Completing the square for a sextic single well

(a) A particle on the line has H = −d²/dx² + V with V = x⁶/4 + 9x (ħ²/2m = 1). E₀ is its lowest energy. Bound E₀ from below by factorizing H, and from above by a trial state.
(b) As in (a), with V = x⁶/2 + 9x.
(c) As in (a), with V = 2x⁶ + 9x.

Bounds are rounded outwards (lower ones down, upper ones up). Gaps, and the percentages by which bounds miss, come from the rounded numbers as printed.

(a) For real W(x), integrating ‖ψ′ + Wψ‖² by parts gives H = A†A + U, with A = d/dx + W and U = V + W′ − W². As A†A ≥ 0, E₀ ≥ inf U, and a number lies under U if the difference can be written with no negative term.

With W = ax³, U = (1/4 − a²)x⁶ + 3ax² + 9x, and inf U is largest near a = 0.318. For W = x³/3,
  W′ = x² and W² = x⁶/9
  U = 5x⁶/36 + x² + 9x
  U + 39/4 = 5x⁶/36 + x² + 9x + 39/4 = (x + 3/2)²[(x − 3/2)²(5x²/36 + 5/8) + 89/32] + (21/64)(x + 1)² ≥ 0
so E₀ ≥ −39/4 = −9.75.

With W = kx³ + bx² + a, U = (1/4 − k²)x⁶ − 2bkx⁵ − b²x⁴ − 2akx³ + (3k − 2ab)x² + (2b + 9)x − a², and inf U is largest near a = 2.08, b = −0.999 and k = 0.170. For W = x³/5 − 14x²/15 + 61/30,
  W′ = 3x²/5 − 28x/15 and W² = x⁶/25 − 28x⁵/75 + 196x⁴/225 + 61x³/75 − 854x²/225 + 3721/900
  U = 21x⁶/100 + 28x⁵/75 − 196x⁴/225 − 61x³/75 + 989x²/225 + 107x/15 − 3721/900
  U + 1419/200 = (x + 1)²[(21/100)(x² − x/9 − 3)² + (481/1800)(x + 2)² + 13x²/5400] + (1/150)(x + 1/2)² ≥ 0
so E₀ ≥ −1419/200 = −7.095.

Upper bound. The mean energy of any trial state is at least E₀. Take ψ = φ = e^(−2(x + 5/4)²), so that ψ′/φ = −4x − 5. Averaging over the normalized φ², x is Gaussian with mean −5/4 and variance 1/8, so ⟨x⟩ = −5/4, ⟨x²⟩ = 27/16 and ⟨x⁶⟩ = 38995/4096. Then
  kinetic = ⟨16x² + 40x + 25⟩ = 27 − 50 + 25 = 2
  potential = ⟨x⁶/4 + 9x⟩ = 38995/16384 − 45/4 = −145325/16384
and E₀ ≤ 2 − 145325/16384 < −6.869.

So −7.095 ≤ E₀ ≤ −6.869, a gap of 6.0% of the zero-point energy (3.76). Numerically (uncertified) E₀ ≈ −6.9722. On the same scale the lower bounds −9.750 and −7.095 miss it by 74% and 3.3%, and the upper by 2.7%. In the numerical state, and for the last W, ⟨A†A⟩ makes up 13% of E₀ + 1419/200 and ⟨U + 1419/200⟩ the other 87%.

(b) With W = ax³, U = (1/2 − a²)x⁶ + 3ax² + 9x, and inf U is largest near a = 0.529. For W = x³/2,
  W′ = 3x²/2 and W² = x⁶/4
  U = x⁶/4 + 3x²/2 + 9x
  U + 74/9 = x⁶/4 + 3x²/2 + 9x + 74/9 = (x + 4/3)²[(1/4)x²(x − 4/3)² + (8/9)(x − 4/3)² + 515/216] + (107/72)(x + 8/9)² ≥ 0
so E₀ ≥ −74/9 > −8.23.

With W = bx² + a, U = x⁶/2 − b²x⁴ − 2abx² + (2b + 9)x − a², and inf U is largest near a = 2.05 and b = −1.62. For W = 25/12 − 5x²/3,
  W′ = −10x/3 and W² = 25x⁴/9 − 125x²/18 + 625/144
  U = x⁶/2 − 25x⁴/9 + 125x²/18 + 17x/3 − 625/144
  U + 45/8 = (x + 1/2)²[(1/2)(x² − x/2 − 23/8)² + (25/72)(x + 157/100)² + 121/4800] + (1/288)(x + 3)² ≥ 0
so E₀ ≥ −45/8 > −5.63.

Upper bound. Take ψ = φ = e^(−7(x + 1)²/4), so that ψ′/φ = −7x/2 − 7/2. Averaging over the normalized φ², x is Gaussian with mean −1 and variance 1/7, so ⟨x⟩ = −1, ⟨x²⟩ = 8/7 and ⟨x⁶⟩ = 1408/343. Then
  kinetic = ⟨49x²/4 + 49x/2 + 49/4⟩ = 14 − 49/2 + 49/4 = 7/4
  potential = ⟨x⁶/2 + 9x⟩ = 704/343 − 9 = −2383/343
and E₀ ≤ 7/4 − 2383/343 = −7131/1372 < −5.19.

So −5.63 ≤ E₀ ≤ −5.19, a gap of 11% of the zero-point energy (3.99). Numerically (uncertified) E₀ ≈ −5.356. On the same scale the lower bounds −8.23 and −5.63 miss it by 72% and 6.9%, and the upper by 4.2%. In the numerical state, and for the last W, ⟨A†A⟩ makes up 6% of E₀ + 45/8 and ⟨U + 45/8⟩ the other 94%.

(c) With W = ax³, U = (2 − a²)x⁶ + 3ax² + 9x, and inf U is largest near a = 1.39. For W = 4x³/3,
  W′ = 4x² and W² = 16x⁶/9
  U = 2x⁶/9 + 4x² + 9x
  U + 29/6 = 2x⁶/9 + 4x² + 9x + 29/6 = (x + 1)²[(x − 1)²(2x²/9 + 4/9) + 25/6] + (1/2)(x + 2/3)² ≥ 0
so E₀ ≥ −29/6 > −4.84.

Upper bound. Take ψ = φ = e^(−9(x + 2/3)²/4), so that ψ′/φ = −9x/2 − 3. Averaging over the normalized φ², x is Gaussian with mean −2/3 and variance 1/9, so ⟨x⟩ = −2/3, ⟨x²⟩ = 5/9 and ⟨x⁶⟩ = 499/729. Then
  kinetic = ⟨81x²/4 + 27x + 9⟩ = 45/4 − 18 + 9 = 9/4
  potential = ⟨2x⁶ + 9x⟩ = 998/729 − 6 = −3376/729
and E₀ ≤ 9/4 − 3376/729 = −6943/2916 < −2.38.

So −4.84 ≤ E₀ ≤ −2.38, a gap of 55% of the zero-point energy (4.46). Numerically (uncertified) E₀ ≈ −2.624. On the same scale the lower bound misses it by 50%, and the upper by 5.5%. In the numerical state, ⟨A†A⟩ makes up 47% of E₀ + 29/6 and ⟨U + 29/6⟩ the other 53%.